Pairing of 11 active electrons in levels of a ring: quasi-spin bounds

Above five frozen levels, the model keeps five levels (m=±5, m=±6, m=±7, m=±8, m=±9) at ε = 0, 11, 24, 39, 56 (in model units), with room for 2, 2, 2, 2, 2 time-reversed pairs. Of the 11 electrons, one in m=±7 stays unpaired (seniority 1), and its fixed energy 24 is left out. With p_j pairs in level j, and S₊ = Σ S_j₊ creating a pair in any state,
H = 22 p₂ + 48 p₃ + 78 p₄ + 112 p₅ − G S₊S₋, G = 30.
Bound the lowest energy E in this sector.

Bounds are rounded outwards (lower ones down, upper ones up), and the terms that go into them to the safe side. Gaps come from the printed numbers, unless stated otherwise.

Blocking leaves Ω = 2, 2, 1, 2, 2 places for 5 pairs. The levels are quasi-spins 1, 1, 1/2, 1, 1, with S_j₊S_j₋ = p_j(Ω_j − p_j + 1). The Fermi sea p = (2, 2, 1, 0, 0) gives E ≤ 92 − 30·(2·1 + 2·1 + 1·1) = −58. The total quasi-spin is ≤ 9/2, so its Casimir gives S₊S₋ ≤ 5·5 = 25 and E ≥ 92 − 30·25 = −658. The state φ that attains 25 fills each level to 5/9, and has energy (5/9)·472 − 750 ≤ −487.7.

Cauchy–Schwarz. Here the hole ordering S₊S₋ = S₋S₊ + 1 does better. With weights w = 0.2, 0.21, 0.12, 0.23, 0.24 of sum 1, S₋S₊ ≤ Σ S_j₋S_j₊/w_j, so H ≥ Σ f_j(p_j) − 30 with convex f_j:
f₁ = −(30/0.2)(p + 1)(2 − p), increments 0, 300.0
f₂ = 22 p − (30/0.21)(p + 1)(2 − p), increments 22.0, 307.7
f₃ = 48 p − (30/0.12)(p + 1)(1 − p), increments 298.0
f₄ = 78 p − (30/0.23)(p + 1)(2 − p), increments 78.0, 338.9
f₅ = 112 p − (30/0.24)(p + 1)(2 − p), increments 112.0, 362.0
The 5 smallest increments end at 298.0 (next: 300.0) and give p = (1, 1, 1, 1, 1), so E ≥ −300 − 263.72 + 48 − 182.87 − 138 − 30 ≥ −866.6.

Pair vibrations (RPA). Close the lowest three levels, with five pairs and energy 92. Let b = S_j₋/√Ω_j above and S_j₊/√Ω_j below. Then b†b is at most the number of excitations and [b, b†] ≤ 1, so Bogoliubov's sum of squares for true bosons, if stable, still bounds H from below. Give the bosons the coupling 3.1, and bound the other 26.9 of G by the Casimir. The modes solve
2/z + 2/(z − 22) + 1/(z − 48) + 2/(78 − z) + 2/(112 − z) = 1/3.1.
At z = 58.84 the left side is at most 0.03400 + 0.05429 + 0.09226 + 0.10439 + 0.03763 < 1/3.1, so this chemical potential is stable, and the roots below that are ≤ 4.81, 30.14 and 58.84. Their shifts from the closed levels give the zero-point energy, so E ≥ 92 − (4.81 − 0) − (30.14 − 22) − (58.84 − 48) − 26.9·25 ≥ −604.3.

Two-level pieces. Write H as a sum of four pieces, each with one step of the spectrum and a share of G, so that E is at least the sum of their minima. With q pairs above level k, a piece is tridiagonal in q, for two quasi-spins that Perron–Frobenius makes maximal.
k | piece | quasi-spins | q | lowest ≥
1 | 22 q − 5.1 S₊S₋ | 1, 7/2 | 3 to 5 | −46.22
2 | 26 q − 7.5 S₊S₋ | 2, 5/2 | 1 to 5 | −121.43
3 | 30 q − 9 S₊S₋ | 5/2, 2 | 0 to 4 | −165.24
4 | 34 q − 8.4 S₊S₋ | 7/2, 1 | 0 to 2 | −178.91
Piece 1 has diagonal (−20.7, −3.8, 33.5) and off-diagonal −5.1·(√32, √30). Shifted by 46.22, its pivots are 25.5, 9.81, 0.14 > 0.
Piece 2 has diagonal (−41.5, −53, −34.5, 14, 92.5) and off-diagonal −7.5·(√32, √54, √48, √20). Shifted by 121.43, its pivots are 79.9, 45.9, 20.8, 5.42, 6.5 > 0.
Piece 4 has diagonal (−126, −117.2, −74.8) and off-diagonal −8.4·(√30, √32). Shifted by 178.91, its pivots are 52.9, 21.7, 0.070 > 0.
Summing all four, E ≥ −511.8.

Barta. No off-diagonal element of H is positive, so E is at least the least local energy Hψ/ψ of any ψ > 0. With the amplitude Π x_j^p_j on each placement of the 5 pairs, Hψ/ψ = Σ 2ε_j p_j − G[5 + (Σ p_j/x_j)(Σ (Ω_j − p_j) x_j)]. For x = 1, 0.9315, 0.8566, 0.7552, 0.6672, the five lowest of the 35 fillings p and the highest are
(0, 1, 0, 2, 2): 402 − 30·(5 + 6.7195·3.7881) ≥ −511.7
(1, 0, 0, 2, 2): 380 − 30·(5 + 6.646·3.7196) ≥ −511.7
(0, 0, 1, 2, 2): 428 − 30·(5 + 6.81332·3.863) ≥ −511.6
(2, 2, 0, 1, 0): 122 − 30·(5 + 5.4713·2.9462) ≥ −511.6
(2, 2, 1, 0, 0): 92 − 30·(5 + 5.3145·2.8448) ≥ −511.6
(0, 2, 1, 1, 1): 282 − 30·(5 + 6.1375·3.4224) ≥ −498.2
So E ≥ −511.7.

The projected BCS state (S₁₊ + 0.92 S₂₊ + 0.84 S₃₊ + 0.75 S₄₊ + 0.66 S₅₊)⁵|blocked⟩/5! has a squared norm of about 20.4, the t⁵ coefficient of (1 + t)² (1 + 0.8464 t)² (1 + 0.7056 t) (1 + 0.5625 t)² (1 + 0.4356 t)². It has ⟨p⟩ ≈ 1.32, 1.24, 0.568, 1.01, 0.866 and, from unrounded values, Σ 2ε_j⟨p_j⟩ ≤ 230.1441 and ⟨S₊S₋⟩ ≥ 24.470813, so E ≤ 230.1441 − 30·24.470813 ≤ −503.980. Barta's least and greatest local energies Hψ/ψ for a converged ψ > 0 (35 components, 20 ms) give −503.995 ≤ E ≤ −503.994, with ⟨p⟩ ≈ 1.32, 1.24, 0.568, 1.01, 0.864. That upper bound is a gain of 445.994 on the sea, of which this projected state misses 0.0031%.

The column G = 30 gives the gap from each lower bound above to −503.994, as a share of that gain. The other two use their own gains, and retuned, unrounded bounds.
method | G = 7.5 | G = 30 | G = 120 | time
Casimir | 265% | 35% | 7.4% | <1 ms
Cauchy–Schwarz | 160% | 81% | 65% | 30 ms
bosons | 134% | 22% | 5.0% | 0.1 s
two-level pieces | 45% | 1.8% | 0.089% | 60 ms
Barta | 36% | 1.7% | 0.088% | 20 ms